Klein–Gordon levels of a spinless particle in the soft-core Coulomb potential, from both sides

In the continuum in three dimensions (ħ = c = 1, unit mass), (E − V)²ψ = (1 − ∇²)ψ with V = −0.8/√(r² + 1). Bound the lowest positive E for ℓ = 0, ℓ = 1 and ℓ = 2. Errors are relative to the binding energy 1 − E.

Bounds are rounded outwards (lower ones down, upper ones up). Errors come from the printed numbers.

In each sector, and for any φ(r), completing a square gives 1 − ∇² ≥ M = 1 + φ′ + (2ℓ + 2)φ/r − φ². A solution needs (E − V)² ≥ M somewhere, and V ≤ 0, so E ≥ inf L with L = V + √M. From above, a trial energy E < 1 is at or above the level once ⟨(E − V)²⟩ ≥ 1 + ⟨p²⟩ in some state, so any reduced radial function u gives E ≤ ⟨V⟩ + √(1 + ⟨p²⟩ − ⟨V²⟩ + ⟨V⟩²). From a simple start, and with coefficients from convex optimization, each step adds the term that does best and can be rounded and proved in interval arithmetic, with near ties going to the shorter formula. A few of the others, picked by rank, are compared with it, using unrounded and uncertified optima. The tables give L at a few radii, the lower bound's error, and the time to round and prove it. Errors are measured from the middle of a validated node count's interval.

Take ℓ = 0.
1. With φ = 0.6, M = 1.2/r + 0.64 and L ≥ 0.754, tightest at r ≈ 1.7.
2. Adding e^(−r) removes 89% of the error. That gain would be 88% as large with r/√(1 + r²) and 25% with r/(0.1 + r). With φ = 0.59 − 0.52e^(−r), M = 1.18/r + 0.6519 − 1.04e^(−r)/r + 1.1336e^(−r) − 0.2704e^(−2r) and L ≥ 0.7869, tightest at r ≈ 0.97 and 3.8.
3. Adding r/√(1 + r²) removes 64% of the error. That gain would be 79% as large with r e^(−5r) and 9.9% with 1/(2 + r). With φ = 0.34 − 0.34e^(−r) + 0.2444r/√(1 + r²), M = 0.68/r + 0.8844 + 0.7332/√(1 + r²) − 0.166192r/√(1 + r²) − 0.05973136r²/(1 + r²) − 0.2444r²/(1 + r²)^(3/2) − 0.68e^(−r)/r + 0.5712e^(−r) + 0.166192r e^(−r)/√(1 + r²) − 0.1156e^(−2r) and L ≥ 0.7894, tightest at r ≈ 1.1 and 3.0.
4. Adding r/(1 + r²) removes 80% of the error. That gain would be 73% as large with r/√(4 + r²) and 33% with r/(0.1 + r). With φ = 0.1 − 0.1e^(−r) + 0.5124r/√(1 + r²) − 0.0815r/(1 + r²), φ′ + 2φ/r = 0.2/r + 0.1(r − 2)e^(−r)/r + 0.5124(3 + 2r²)/(1 + r²)^(3/2) − 0.0815(3 + r²)/(1 + r²)² and L ≥ 0.79052, tightest at r ≈ 1.1, 3.2 and ∞.
A node count gives 0.79079553 < E < 0.79079554.
step | L(0.4) | L(1.2) | L(2.3) | L(4) | L(7) | error | time
1 | 1.165 | 0.768 | 0.759 | 0.776 | 0.788 | 18% | 20 ms
2 | 0.8375 | 0.7883 | 0.7903 | 0.7872 | 0.7932 | 1.9% | 60 ms
3 | 0.8053 | 0.7896 | 0.7899 | 0.7905 | 0.7973 | 0.67% | 0.1 s
4 | 0.79476 | 0.79055 | 0.79066 | 0.79062 | 0.79152 | 0.13% | 0.2 s
u = r e^(−0.51r) has ⟨p²⟩ = 0.2601, ⟨V⟩ ≈ −0.31822 and ⟨V²⟩ ≈ 0.12420, so the root is about 1.11228 and E ≤ 0.7941 (1.6%). u = r e^(−0.6√(r² + 1.44)) has ⟨p²⟩ ≈ 0.27006930, ⟨V⟩ ≈ −0.32703844 and ⟨V²⟩ ≈ 0.12746467, so the root is about 1.11783665 and E ≤ 0.7907983 (0.0013%). The Schrödinger level, near 0.8066 with its rest mass, is too high by about 7.6%.

Take ℓ = 1. As V ≥ −0.8/r, N = ½ + √(2.25 − 0.64) ≈ 1.76886 gives E ≥ N/√(N² + 0.64) ≥ 0.9111 (12%).
1. With φ = 0.396, M = 1.584/r + 0.843184 and L ≥ 0.9178, tightest at r ≈ 2.8.
2. Adding r/(25 + r²) removes 74% of the error. That gain would be 95% as large with r e^(−0.2r). With φ = 0.38 + 0.22r/(25 + r²), M = 1.52/r + 0.8556 + 1.1/(25 + r²) − 0.1672r/(25 + r²) − 0.4884r²/(25 + r²)² and L ≥ 0.92002, tightest at r ≈ 3.0 and 6.8.
3. Adding e^(−r) removes 59% of the error. That gain would be 49% as large with r/√(1 + r²). With φ = 0.3907 + 0.095r/(25 + r²) − 0.16e^(−r), M = 1.5628/r + 0.84735351 + 0.475/(25 + r²) − 0.074233r/(25 + r²) − 0.64e^(−r)/r + 0.285024e^(−r) − 0.199025r²/(25 + r²)² + 0.0304r e^(−r)/(25 + r²) − 0.0256e^(−2r) and L ≥ 0.92049, tightest at r ≈ 2.2, 7.9 and ∞.
A node count gives 0.9208144 < E < 0.9208145.
step | L(2) | L(3.4) | L(5.7) | L(9) | L(10) | error | time
1 | 0.9210 | 0.9184 | 0.9206 | 0.9212 | 0.9212 | 3.8% | 20 ms
2 | 0.92273 | 0.92012 | 0.92007 | 0.92019 | 0.92035 | 1.0% | 60 ms
3 | 0.92057 | 0.92085 | 0.92056 | 0.92050 | 0.92051 | 0.41% | 0.2 s
u = r² e^(−0.39r) has ⟨p²⟩ = 0.1521, ⟨V⟩ ≈ −0.1498960 and ⟨V²⟩ ≈ 0.0280245, so the root is about 1.0707681 and E ≤ 0.920873 (0.074%). u = r² e^(−0.397√(r² + 0.36)) has ⟨p²⟩ ≈ 0.1548826, ⟨V⟩ ≈ −0.1512503 and ⟨V²⟩ ≈ 0.0284085, so the root is about 1.0720778 and E ≤ 0.920828 (0.017%).

Take ℓ = 2. As V ≥ −0.8/r, N = ½ + √(6.25 − 0.64) ≈ 2.86854 gives E ≥ N/√(N² + 0.64) ≥ 0.96324 (1.7%).
1. With φ = 0.275, M = 1.65/r + 0.924375 and L ≥ 0.9612, tightest at r ≈ 2.9 and ∞.
2. Adding 1/(5 + r) removes 99% of the error. That gain would be 99% as large with r/(10 + r). With φ = 0.2655 + 0.1434/(5 + r), M = 1.593/r + 0.92950975 + 0.8604/(r(5 + r)) − 0.0761454/(5 + r) − 0.16396356/(5 + r)² and L ≥ 0.963819, tightest at r ≈ 6.3 and 14.
A node count gives 0.963840141 < E < 0.963840142.
step | L(4) | L(7.8) | L(12) | L(18) | L(30) | error | time
1 | 0.9622 | 0.9641 | 0.9640 | 0.9636 | 0.9630 | 7.3% | 30 ms
2 | 0.964063 | 0.963824 | 0.963821 | 0.963824 | 0.963863 | 0.058% | 90 ms
u = r³ e^(−0.27r) has ⟨p²⟩ = 0.0729, ⟨V⟩ ≈ −0.07149112 and ⟨V²⟩ ≈ 0.00608174, so the root is about 1.03534016 and E ≤ 0.9638491 (0.025%). u = r^2.96 e^(−0.27r) has ⟨p²⟩ ≈ 0.074886289, ⟨V⟩ ≈ −0.072439042 and ⟨V²⟩ ≈ 0.006258064, so the root is about 1.036279711 and E ≤ 0.96384067 (0.0015%).

Without the node counts, the best bounds above put the steps from one of these levels to the next between 0.12969 and 0.13031, and between 0.04299 and 0.04336.